¹³⁶Xe in the g7/2–d5/2–d3/2–h11/2–s1/2 shell model with a contact force, spin 2

¹³⁶Xe is modelled as four protons outside an inert ¹³²Sn core, in the finite basis of the orbits 0g7/2, 1d5/2, 1d3/2, 0h11/2 and 2s1/2 at ε = 0, 1, 2.4, 2.8 and 3 MeV. They interact only through the contact force −C b³ δ(r₁ − r₂), for oscillator orbitals of length b, with C = 60 MeV. Bound E, the lowest of the 262 levels with spin I = 2 and either parity.

Bounds are rounded outwards (lower ones down, upper ones up). Gaps come from the printed numbers, and each set of other percentages is rounded to sum to 100%, counting any unlisted rest.

Some diagonal elements of the interaction V, in MeV:
g7/2–g7/2, J = 0, 2, 4, 6: −2.30, −0.55, −0.27, −0.13
g7/2–d5/2, J = 1…6: 0, −0.07, 0, −0.16, 0, −0.44
g7/2–d3/2, J = 2…5: −0.65, 0, −0.20, 0
d5/2–d5/2, J = 0, 2, 4: −2.10, −0.48, −0.20
d5/2–d3/2, J = 1…4: 0, −0.24, 0, −0.80
d3/2–d3/2, J = 0, 2: −1.40, −0.28
Between J = 0 pairs in g7/2, d5/2, d3/2, h11/2, s1/2, V ≈ [−2.30, −1.09, −0.89, −2.43, −0.55; −1.09, −2.10, −1.71, −1.26, −0.78; −0.89, −1.71, −1.40, −1.03, −0.64; −2.43, −1.26, −1.03, −2.84, −0.64; −0.55, −0.78, −0.64, −0.64, −1.92].

Average over all determinants of (g7/2)⁴. Pair counts times means of the unrounded V are 6·(−0.328) for g7/2–g7/2. With Σε = 0, this centroid, taken without regard to spin, is −1.97.

H is the sum over 6 pairs of V + (ε₁ + ε₂)/3, whose lowest eigenvalues are at least −5.859 (J = 0⁺), −1.450 (J = 2⁺), −1.241 (J = 0⁺) and −0.602 (J = 4⁺). So E ≥ 6·(−5.859) ≥ −35.16. By Yang's bound one pair state holds at most 4·30/(2·32) = 15/8 pairs, so filling the multiplets gives E ≥ (15/8)·(−5.859) + (33/8)·(−1.450) ≥ −16.97.

Minimizing ⟨H⟩ over two-body density matrices that obey necessary conditions gives a lower bound. Coupled to good angular momentum, the matrix has 160 entries, with ⟨I²⟩ = 6 (which fixes the spin only on average). D, Q and G require ⟨O†O⟩ ≥ 0 for O = aa, a†a† and a†a, and T1 and T2 require ⟨O†O + OO†⟩ ≥ 0 for a†a†a† and a†a†a, in blocks labelled by the rank and parity of O. Where a row's optimum clearly violates a block not yet imposed, one is named.
conditions | blocks, largest size | E ≥ | gap | violated eigenvalue | time
D | 17, 9 | −25.04 | 685% | G(1⁺): −0.29 | 60 ms
DQ | 34, 9 | −25.04 | 685% | G(1⁺): −0.29 | 0.2 s
DG | 37, 14 | −8.76 | 131% | T2(3/2⁺): −0.0091 | 0.3 s
DQG | 54, 14 | −8.76 | 131% | T2(3/2⁺): −0.0091 | 0.3 s
+T1 | 81, 37 | −8.76 | 131% | T2(3/2⁺): −0.0091 | 1 s
+T2 | 112, 118 | −8.65 | 127% | – | 14 s
From above, diagonalization in the better parity sector (1,364 states, 70 ms) gives −4.91. So −8.65 ≤ E ≤ −4.91 MeV, with the lower bound from the +T2 row, whose own certificate isn't printed. Gaps to that upper bound are shares of 2.94 MeV, the trial state's gain below the centroid.

In the trial state, the DQG certificate's squares make up its gap of 3.85 MeV (G 98%, D 2%). Of its 20 G blocks, these matter most. Listed, from unrounded values, are the lowest eigenvalue at the DQ optimum, the MeV lost if the block is dropped, its squares' value in the trial state, and the main transitions in its leading square.
block | eigenvalue | loss | value | transitions
(1⁺) | −0.29 | 1.0 | 0.27 | 19% g7/2→g7/2, 18% d3/2→d5/2, 17% s1/2→s1/2
(3⁺) | −0.29 | 0.43 | 1.16 | 81% h11/2→h11/2, 11% d5/2→d5/2
(5⁺) | −0.29 | 0.31 | 0.89 | 81% h11/2→h11/2, 16% g7/2→g7/2
(2⁻) | −0.20 | 0.074 | 0.18 | 86% h11/2→g7/2, 14% g7/2→h11/2
(3⁻) | −0.14 | 0.025 | 0.08 | 48% h11/2→d5/2, 28% h11/2→g7/2, 20% d5/2→h11/2
(4⁻) | −0.11 | 0.024 | 0.18 | 34% h11/2→g7/2, 27% h11/2→d3/2, 23% d3/2→h11/2
(2⁺) | −0.27 | 0.013 | 0.32 | 28% d3/2→d5/2, 23% d3/2→g7/2, 19% s1/2→d5/2
(6⁻) | −0.11 | 0.0088 | 0.22 | 33% h11/2→g7/2, 16% h11/2→d5/2, 13% s1/2→h11/2

The orbits' occupations (uncertified), and the number of pairs in the fullest J = 0 state:
optimum | g7/2 | d5/2 | d3/2 | h11/2 | s1/2 | pairs
DQ | 1.46 | 0.87 | 0.50 | 0.94 | 0.23 | 4.46
DQG | 2.32 | 0.74 | 0.24 | 0.62 | 0.08 | 1.78
+T1 | 2.32 | 0.74 | 0.24 | 0.62 | 0.08 | 1.78
+T2 | 2.30 | 0.76 | 0.25 | 0.62 | 0.07 | 1.77
diagonalization | 2.84 | 0.57 | 0.19 | 0.34 | 0.06 | 0.74

The lowest level of each of these spins, with the same H, has these two lower bounds and upper bound:
I | DQG | +T2 | E ≤
0 | −8.84 | −8.79 | −8.78
2 | −8.76 | −8.65 | −4.91
4 | −8.52 | −8.25 | −4.40
6 | −8.10 | −7.56 | −4.22
8 | −7.37 | −6.51 | −1.76
10 | −6.20 | −5.05 | −0.44
Above the I = 0 level, I = 2 lies at 0.13 to 3.88, I = 4 lies at 0.53 to 4.39 and I = 6 lies at 1.22 to 4.57 MeV, and I = 8 and 10 lie above it too. A mixture of the I = 0 and 10 trial states has the same ⟨I²⟩ as I = 2 and an energy of at most −8.32, so no further positivity condition could lift that spin's bound above that energy.